Stark shift of 2-nitropyrrole at 1 kV/cm

Treat 2-nitropyrrole (SMILES O=[N+]([O-])c1ccc[nH]1), with the dihedral O–N–C–N near 0°, as a rigid rotor with principal axes a, b and c, ignoring nuclear spin and any torsion or inversion (whose tunnelling can average away a component of a real dipole). Its calculated dipole (B3LYP/def2-SVPD) is 4.75 D along the a axis and 1.27 D along the b axis. With no angular momentum about the field, a state is a function of the field's direction n = (x, y, z) in the frame (a, b, c). In GHz, with its rounded rotational constants, a coupling of 0.5034 per D·kV/cm and L = −i n×∇ on the unit sphere,

H = 5.32 L_x² + 1.71 L_y² + 1.29 L_z² − 2.39x − 0.64y.

Bound its lowest eigenvalue E, and how well 1 kV/cm orients the dipole. All claims are about this model, not about experiment.

Bounds, including derived ones and any figure marked "at least", are rounded outwards (lower ones down, upper ones up), and the field term's minimum is rounded down. Gaps and percentages come from the printed bounds.

The field term alone gives E ≥ −2.47421. To use the kinetic energy, take Barta's bound E ≥ min Hψ/ψ with ψ = exp(k·n). The linear part of this local energy is (3k_x − 2.39)x + (6.61k_y − 0.64)y, when k_z = 0, and the rest is −5.32(n×k)_x² − 1.71(n×k)_y² − 1.29(n×k)_z². Cancelling the linear part, with k ≈ (0.797, 0.0968, 0), proves E ≥ −1.136. The better choice k = (0.6, 0.08, 0) has

Hψ/ψ ≈ −0.59x − 0.1112y − 0.0083x² + 0.1238xy − 0.4644y² − 0.6496z².

Add 0.65(x² + y² + z² − 1), which is zero, and complete the squares:

0.6417(x + 0.09649y − 0.4597)² + 0.1796(y − 0.1511)² + 0.000352z² − 0.7897.

Done in exact fractions, this gives E ≥ −0.790.

From above, k = (0.7, 0.09, 0) has |⟨n⟩| = coth 2|k| − 1/(2|k|) = 0.417904, with |k| = 0.705762, and energy (0.417904/0.705762)(1.5·0.7² + 3.305·0.09² − 2.39·0.7 − 0.64·0.09). Hence E ≤ −0.5736.

For a convergent ladder, keep the spherical harmonics up to J, and within the rest replace the field term by its minimum, about −2.47421. That lowers H and leaves only shell J + 1 coupled; higher shells lie above 1.29(J + 2)(J + 3) − 2.47421. At J = 0 the coupled levels solve E = −2.39²/[3(0.526 − E)] − 0.64²/[3(4.136 − E)], the rest of shell 1 lies at 4.556, and the bound is the least of all these.

J | lower | Ritz (upper) | gap/|E| | time
0 | −1.2 | 0 | 208% | 7 ms
1 | −0.586 | −0.554 | 5.5% | 6 ms
2 | −0.57766 | −0.57742 | 0.042% | 5 ms
3 | −0.57762273 | −0.57762215 | 0.00010% | 7 ms
4 | −0.57762269 | −0.57762268 | 1.7×10⁻⁶% | 8 ms

So the exponentials miss E by 37% from below and 0.70% from above, and the ladder passes them at J = 1 and J = 2. Second-order perturbation theory, −(2.39²/3 + 0.64²/6.61)/3 = −0.6553, is too low by at least 0.077. Harmonic libration about the field, with quanta 2.527 and 3.108, gives half their sum less 2.47421, or 0.3433, too high by at least 0.92. Taken alone, the dipole along a gives [−0.56016, −0.56015] and the dipole along b gives [−0.020613, −0.020612]; their sum is too low by at least 0.0031.

E is concave in the field, and its slope against the relative field is −√(2.39² + 0.64²)⟨cos⟩, for the angle between dipole and field. At 0.99 and 1.01 kV/cm it is at least −0.567299 and −0.588014, against at most −0.577622 midway. So (−0.567299 + 0.577622)/0.01 ≤ √(2.39² + 0.64²)⟨cos⟩ ≤ (−0.577622 + 0.588014)/0.01, and for 2-nitropyrrole ⟨cos⟩ lies in [0.4172, 0.4201]. The last Ritz state has ⟨n⟩ = (0.419, 0.055, 0), uncertified, for a dipole along (0.966, 0.259, 0). The next eigenvalue of this H, 3 above E without a field, lies in [3.288838, 3.288839] by the last row's matrices, which is 3.86646 to 3.86647 above it.

Gaps and ratios use the printed bounds unless stated. Intermediate decimals and uncertified values are each rounded from full precision, but the libration estimate uses the printed ones. The comparisons with E use the table's best bounds, which are tighter than the worked exponentials'.